Weighted clusters for the spin-1/2 Heisenberg model on a bond-depleted diamond lattice, J = (1, 1, 1)

Spins 1/2 sit on an infinite diamond lattice with 1/4 of its bonds removed. Its 3D cell has four sites (A, B1, B2, C), and C(1,−1,−1) is C shifted by (1,−1,−1) cells. Each cell's six bonds form three symmetry classes:
class 1, J₁ = 1: A–B1, A–B2 (making three-site paths)
class 2, J₂ = 1: B1–C, B2–C(1,−1,−1) (making three-site paths)
class 3, J₃ = 1: A–B1(1,0,0), A–B2(0,1,0) (making three-site paths)
H = Σ J Sᵢ·Sⱼ counts each bond once, with ħ = 1. Bound the ground-state energy per site, e.

Bounds are rounded outwards (lower ones down, upper ones up). Unless stated otherwise, gaps and percentages come from the printed numbers.

Let c₁, c₂, c₃ be the means of ⟨S·S⟩ over each class. Then e = 0.5 c₁ + 0.5 c₂ + 0.5 c₃. Adding angular momenta shows c₁ + c₂ + c₃ ≥ −5/4 on a three-arm star (B1, A, C, A(−1,0,0)). Multiplying by 0.5 gives e ≥ −0.6250.

Any state bounds e from above. These repeat a unit along the given cell vectors, perhaps with commuting or disjoint gates on top, so that interval arithmetic can evaluate them on the infinite lattice.
optimized unit | repeated by | e ≤
four unentangled spins | (1,0,0) (0,1,0) (0,0,1) | −0.375 + 10⁻⁶
four spins with 6 commuting gates exp(−iθSᶻSᶻ), one a bond, in local axes | (1,0,0) (0,1,0) (0,0,1) | −0.5168
one 16-site cluster | (1,1,1) (1,1,−1) (1,−1,0) | −0.4962
one 16-site cluster joined by four 4-site gates | (1,1,1) (1,1,−1) (1,−1,0) | −0.5323

For Anderson's cluster bound, spread one cell's total couplings, 2 for c₁, 2 for c₂ and 2 for c₃, over the matching terms in a cluster, to make an operator W. Averaged over its symmetry copies, ⟨W⟩ = 4e in the ground state, so e ≥ λ/4 for its lowest eigenvalue λ. The weights can be tuned, and other terms added with weights that cancel over equivalent places, since neither changes that average. These are six of 47 clusters tried with tuned weights, each the best trade-off of bound and simplicity in its size range, except V, picked as a weaker contrast:
I, a class-2 bond with its three neighbours and one further site: B1, C, A(−1,0,0), A, B2(−1,1,1), A(−1,0,1)
II, B1 with its three neighbours and four further sites: B1, A(−1,0,0), A, C, B1(−1,0,0), B1(1,0,0), B2(−1,0,0), B2(−1,1,1)
III, B1 with its three neighbours and seven further sites: B1, A(−1,0,0), A, C, B1(−1,0,0), B1(1,0,0), B2(−1,0,0), B2(−1,1,0), B2(−1,1,1), B2, B2(0,1,0)
IV, B1 with its three neighbours and nine further sites: B1, A(−1,0,0), A, C, B1(−1,0,0), B1(1,0,0), B2(−1,0,0), B2(−1,1,0), B2(−1,1,1), B2, B2(0,1,0), A(−1,−1,0), C(0,−1,−1)
V, C with its two neighbours and ten further sites: C, B1, B2(−1,1,1), A(−1,0,0), A(−1,0,1), A, A(−1,1,1), B1(−1,0,0), B2(−1,0,1), B1(0,0,1), B2(−1,1,0), B1(1,0,0), B2(−1,2,1)
VI, B1 with its three neighbours and ten further sites: B1, A(−1,0,0), A, C, B1(−1,0,0), B1(1,0,0), B2(−1,0,0), B2(−1,1,0), B2(−1,1,1), B2, B2(0,1,0), A(−1,−1,0), A(−1,0,1), C(0,−1,−1)

The table has certified lower bounds on e, with the number of free weights in brackets. The gap is from a row's best bound to the best trial state's energy, relative to that energy's magnitude, 0.5323.
cluster | sites | bonds by class | equal weights | tuned weights | added pair terms | added four-site terms | gap | seconds
I | 6 | 1+2+2 | −0.6857 | −0.6239 (2) | −0.6165 (4) | −0.6163 (10) | 16% | 0.1
II | 8 | 3+2+2 | −0.6794 | −0.6099 (4) | −0.6097 (5) | none free | 15% | 0.1
III | 11 | 4+2+4 | −0.6056 | −0.5797 (7) | −0.5654 (16) | not run | 6.2% | 0.5
IV | 13 | 4+3+5 | −0.6122 | −0.5783 (9) | −0.5642 (29) | not run | 6.0% | 8
V | 13 | 4+2+6 | −0.6534 | −0.5972 (3) | −0.5966 (4) | not run | 12% | 2
VI | 14 | 4+3+6 | −0.6198 | −0.5777 (10) | −0.5637 (34) | not run | 5.9% | 12
On VI, tuned weights close 48% of the gap from −0.6198 and added pair terms 16%. The 11 sites of III beat the 13 of V by 0.0312.

Number the sites of VI from 1 to 14. Each row's terms share its weight evenly.
for | terms | equal weight | mean in a ground state of that W | tuned weight
c₁ | 1–3 | 0.5 | −0.252 | 0.99
c₁ | 2–5 | 0.5 | −0.550 | 0.32
c₁ | 2–7 | 0.5 | −0.230 | 0.4
c₁ | 3–10 | 0.5 | −0.493 | 0.29
c₂ | 1–4 | 2/3 | −0.526 | 1.33
c₂ | 4–9 | 2/3 | −0.409 | 0.57
c₂ | 7–14 | 2/3 | −0.622 | 0.1
c₃ | 1–2 | 1/3 | −0.163 | 1.03
c₃ | 2–8 | 1/3 | −0.361 | 0.29
c₃ | 3–6 | 1/3 | −0.329 | 0.28
c₃ | 3–11 | 1/3 | −0.329 | 0.28
c₃ | 7–12 | 1/3 | −0.293 | 0.06
c₃ | 9–13 | 1/3 | −0.560 | 0.06
Equal weights let c₃ be −0.560 on 9–13 but −0.163 on the equivalent 1–2. Tuning gives these two terms the weights 0.060 and 1.0, and both means become −0.341 in a mixture of the tuned W's lowest states. For total Sᶻ = 0, 1, 2, 3, 4, W's lowest levels are −2.3107, −2.3107, −2.2929, −2.2628, −2.1903, and no other sector goes below the least of them. With these rounded weights, interval Cholesky factorization proves W ≥ −2.3108, so e ≥ −0.5777.

That optimum still tells apart operators that the lattice makes equivalent. Added terms equalize the sets (a), (b) and (c) in turn, each the best of up to four tried, using three of the 24 further free weights.
set | added terms | mean just before its turn | weight
(a) | S·S on 4–10 | −0.170 | 0.06
(a) | S·S on 5–14 | −0.315 | −0.06
(b) | S·S on 4–6 | −0.166 | 0.06
(b) | S·S on 8–14 | −0.324 | −0.06
(c) | S·S on 2–10 | −0.184 | 0.05
(c) | S·S on 5–12 | −0.336 | −0.05
The 13 earlier weights are now 0.79, 0.42, 0.59, 0.2, 1.25, 0.59, 0.16, 1.04, 0.39, 0.2, 0.21, 0.1, 0.06. With this rounding, W ≥ −2.2983, so e ≥ −0.5746, a gain of 0.0031. With unrounded weights, the three steps bring 34%, 35% and 31% of the gain. The table's −0.5637 comes from a separate certificate, with all 34 free weights tuned to seven decimals.

The best lower bound is the table's entry for VI with added pair terms, whose certificate isn't printed. So −0.5637 ≤ e ≤ −0.5323, which is 0.1573 to 0.1887 below the unentangled state's −0.375. Quantum Monte Carlo on 1536 sites at temperature 1/40 gives an uncertified −0.5372 ± 0.0001, 84% of the way from the lower bound to the upper.
uncertified mean | optimum of cluster VI | best trial state | difference × coefficient in e
c₁ | −0.3392 | −0.3187 | 0.0103
c₂ | −0.4571 | −0.4279 | 0.0146
c₃ | −0.3310 | −0.3181 | 0.0065
The last column adds up to 0.0314, which is cluster VI's gap.

Retuning cluster IV, without added terms, at other values of J₃ gives these bounds, beside its uncertified means:
J₃ | e ≥ | c₁ | c₂ | c₃
0.25 | −0.4812 | −0.45 | −0.47 | −0.15
0.5 | −0.5052 | −0.42 | −0.47 | −0.23
0.75 | −0.5381 | −0.38 | −0.47 | −0.30
1.25 | −0.6239 | −0.31 | −0.46 | −0.38
1.5 | −0.6734 | −0.28 | −0.45 | −0.41
2 | −0.7803 | −0.23 | −0.44 | −0.44
Used as a trial state at another J₃, the original ground state has energy e + (0.5 c₃)(J₃ − 1), which can't be below that row's bound. Since e ≤ −0.5323, J₃ = 2 gives c₃ ≥ (−0.7803 + 0.5323)/0.5 ≥ −0.496 and J₃ = 0.25 gives c₃ ≤ (−0.4812 + 0.5323)/(−0.375) ≤ −0.136.